Closed-walk bounds for the Γ-matrix Kitaev model on a bond-depleted diamond lattice, K = (1, 1, 1, 1)

Spins 3/2, each with five anticommuting Hermitian matrices Γ that square to 1, sit on an infinite diamond lattice with 1/6 of its bonds removed. Its 3D cell has six sites (A1, A2, B1 to B4), and B3(−1,0,−1) is B3 shifted by (−1,0,−1) cells. Each cell's ten bonds form four symmetry classes:
class 1, K₁ = 1: A1–B1, A1–B3(−1,0,−1), A2–B2, A2–B4(0,−1,−1) (making three-site paths)
class 2, K₂ = 1: B1–B4, B2–B3 (making dimers)
class 3, K₃ = 1: A1–A2, A1–A2(−1,0,0) (making chains)
class 4, K₄ = 1: B1–B2(0,1,0), B3–B4 (making dimers)
A site uses a different Γ for each of its bonds in H = Σ K ΓᵢΓⱼ. Bound the ground-state energy per site, e, without assuming a flux sector.

Bounds are rounded outwards (lower ones down, upper ones up), and any percentage after “over” down. Gaps come from the printed bounds.

Kitaev's mapping turns H into free Majorana fermions with conserved bond signs uᵢⱼ = −uⱼᵢ = ±1. For the best signs, e = −⟨|ε|⟩/2, averaged over the eigenvalues ε of Mᵢⱼ = iKuᵢⱼ. Row sums show |ε| ≤ 4. The moments μₙ = ⟨εⁿ⟩ count closed walks, and odd loops cancel against their reverses. Let w₁, w₂ be the mean product of iu around these loops, from −1 (π flux) to 1:
w₁: A1–A2–B2–B3–B4–B1, two hexagons a cell
w₂: A1–A2–A1(1,0,0)–B3(0,0,−1)–B4(0,0,−1)–A2(0,1,0)–B2(0,1,0)–B1, two octagons a cell
With ΣK² = 4 at A1 and 3 at B1,
  μ₂ = 10/3
  μ₄ = 58/3
  μ₆ = 400/3 + 4w₁
  μ₈ = 3010/3 + (224/3)w₁ + (16/3)w₂
  μ₁₀ = 23860/3 + (2980/3)w₁ + (400/3)w₂ + (160/3)v
where −1 ≤ v ≤ 1 averages the 16 further loops a cell that 10 steps can trace.

Cauchy–Schwarz gives e ≥ −√μ₂/2 ≥ −0.9129. An even polynomial that touches t = |ε| from above at 1 and 3 uses more:
  171 + 235t² − 23t⁴ + t⁶ − 384t = (t − 1)²(t − 3)²(19 + 8t + t²) ≥ 0.
Averaging gives 384⟨|ε|⟩ ≤ 643 + 4w₁, which is at most 647, at w₁ = 1. So e ≥ −647/768 > −0.8425.

For a trial sector, take u = 1 along each bond as listed, but −1 on A2–B4(0,−1,−1) and A1–A2, repeated in every cell. Then w₁ = 1 and w₂ = 1, and this sector has μ₄ = 58/3 and μ₆ = 412/3. Hölder's inequality gives e ≤ −√(μ₂³/μ₄)/2 ≤ −0.6920, and polynomials under |ε| of degree 8, 12, 16 and 32 give −0.7649, −0.7869, −0.7955 and −0.8061. An uncertified band sum is −0.8096.

Any even polynomial above |ε| on [0, 4] bounds e from below once every loop is given its worst flux. A linear program picks one of each degree, and Sturm's theorem checks it. The last two columns describe the uncertified optimum, and like the gap they use the loop relations.
degree | loop types | e ≥ | with loop relations | relative gap to −0.8061 | touches at t | w₁, w₂
2 | 0 | −0.9129 | −0.9129 | 13% | 1.8 | –
4 | 0 | −0.8768 | −0.8768 | 8.8% | 1.6, 4.0 | –
6 | 1 | −0.8359 | −0.8359 | 3.7% | 1.2, 2.7 | 1
8 | 2 | −0.8317 | −0.8317 | 3.2% | 1.1, 2.6, 4.0 | 1, −1
10 | 8 | −0.8245 | −0.8225 | 2.0% | 0.9, 2.1, 3.0 | 1, −0.78
12 | 21 | −0.8238 | −0.8209 | 1.8% | 0.8, 1.9, 2.9, 4.0 | 1, −1
14 | 63 | −0.8232 | −0.8165 | 1.3% | 0.7, 1.6, 2.6, 3.1 | 1, −0.36
16 | 214 | −0.8232 | −0.8157 | 1.2% | 0.6, 1.6, 2.5, 3.1, 4.0 | 1, −0.47
The 7992 loop relations at degree 16 are among the linear inequalities that follow when two loops' signs fix that of a third.

The best lower bound is the table's entry for degree 16 with loop relations, from a separate polynomial that isn't printed. So −0.8157 ≤ e ≤ −0.8061. At degree 16 with the loop relations, w₁ ≤ −0.59 would force e ≥ −0.8060, so over 20% of those hexagons have zero flux. The 0.0096 between the bounds is too wide for this energy argument to fix the sign of w₁ or w₂.